A stack of four layers of electrons

Fermions with the Coulomb interaction fill parallel planes, each with density 1/(πr_s²) and a neutralizing background in that plane, with no tunnelling. In Hartree units, we bound the ground-state energy per particle, ε, for d = 4, 10 and 20.

Layer | Height z | Charge | r_s | Flavours | Principal masses
1 | 0 | −1 | 15 | 2 | 5, 45
2 | d | −1 | 6 | 1 | 1, 5
3 | 2d | −1 | 8 | 4 | 0.5, 4.5
4 | 3d | −1 | 10 | 2 | 1, 4

Bounds on ε are rounded outwards (lower ones down, upper ones up). Gaps and the trial's gain come from the printed numbers.

A layer with ν flavours has kinetic energy at least t = 1/(ν m r_s²), and its Fermi sea has the exchange energy −8/(3π√ν r_s), with m the masses' geometric mean and exchange reduced by the ellipse. From above, each layer is independently a sea, a polarized sea or a crystal (a polarized determinant of Gaussians on a triangular lattice). Let x be its share of the particles.

Layer | Share x | t | Exchange | Best state | Kinetic | Potential
1 | 64/833 | 0.000148 | −0.0372 | crystal | 0.00259 | −0.0711
2 | 400/833 | 0.0124 | −0.136 | crystal | 0.0289 | −0.1624
3 | 225/833 | 0.00260 | −0.0493 | crystal | 0.0249 | −0.1179
4 | 144/833 | 0.00250 | −0.0583 | crystal | 0.0125 | −0.0994
So Σxt = 0.0071 and ε ≤ −0.109.

From below (Onsager, Lieb–Narnhofer), smear each charge of layer i, and its background, over a ball of radius Rᵢ, and let zᵢⱼ be the layers' distances. By Newton's theorem that can only lower repulsion. The smeared energy is positive, once the self-energies 3x/(5R) are added. A sheet's potential is −2πn|z|, so unsmearing the backgrounds costs xᵢ⟨|zᵢⱼ + h − h′| − zᵢⱼ⟩/r_s,j² for each ordered pair of layers, h and h′ being heights in their balls. Within a layer that's 18xR/(35r_s²). For hollow shells 3/5 and 18/35 become 1/2 and 2/3.

d = 4 | 1 | 2 | 3 | 4
R | 6.9 | 5.4 | 5.6 | 7
R/r_s | 0.46 | 0.90 | 0.70 | 0.70
self-energy | 0.0067 | 0.0534 | 0.0289 | 0.0148
own background | 0.0012 | 0.0370 | 0.0122 | 0.0062
The overlap 2–3 (5.4 + 5.6 > 4) costs 0.0064, 3–4 (5.6 + 7 > 4) costs 0.0036, 1–2 (6.9 + 5.4 > 4) costs 0.0027 and 2–4 (5.4 + 7 > 8) costs 0.0003. The remaining overlaps 1–3 and 1–4 together cost less than 0.0001. So ε ≥ 0.0071 − 0.1038 − 0.0566 − 0.0131, which certifies −0.167.

d = 10 | 1 | 2 | 3 | 4
R | 10.8 | 6.3 | 7.9 | 9.5
R/r_s | 0.72 | 1.1 | 0.99 | 0.95
self-energy | 0.0043 | 0.0457 | 0.0205 | 0.0109
own background | 0.0019 | 0.0432 | 0.0171 | 0.0084
The overlap 3–4 (7.9 + 9.5 > 10) costs 0.0006, 1–2 (10.8 + 6.3 > 10) costs 0.0004 and 2–3 (6.3 + 7.9 > 10) costs 0.0002. So ε ≥ 0.0071 − 0.0814 − 0.0706 − 0.0012, which certifies −0.147.

d = 20 | 1 | 2 | 3 | 4
R | 16.1 | 6.5 | 8.6 | 10.8
R/r_s | 1.1 | 1.1 | 1.1 | 1.1
self-energy | 0.0029 | 0.0443 | 0.0188 | 0.0096
own background | 0.0028 | 0.0446 | 0.0187 | 0.0096
The overlap 1–2 costs less than 0.0001. So ε ≥ 0.0071 − 0.0756 − 0.0757 − 0.0001, which certifies −0.145.

ε ≥ | d = 4 | d = 10 | d = 20
equal shells | −0.176 (R = 4.6) | −0.156 (R = 5.9) | −0.155 (R = 6.2)
unequal shells | −0.175 | −0.153 | −0.151
unequal balls | −0.167 | −0.147 | −0.145
best gap/0.116, the trial's gain over Σxt | 50% | 33% | 31%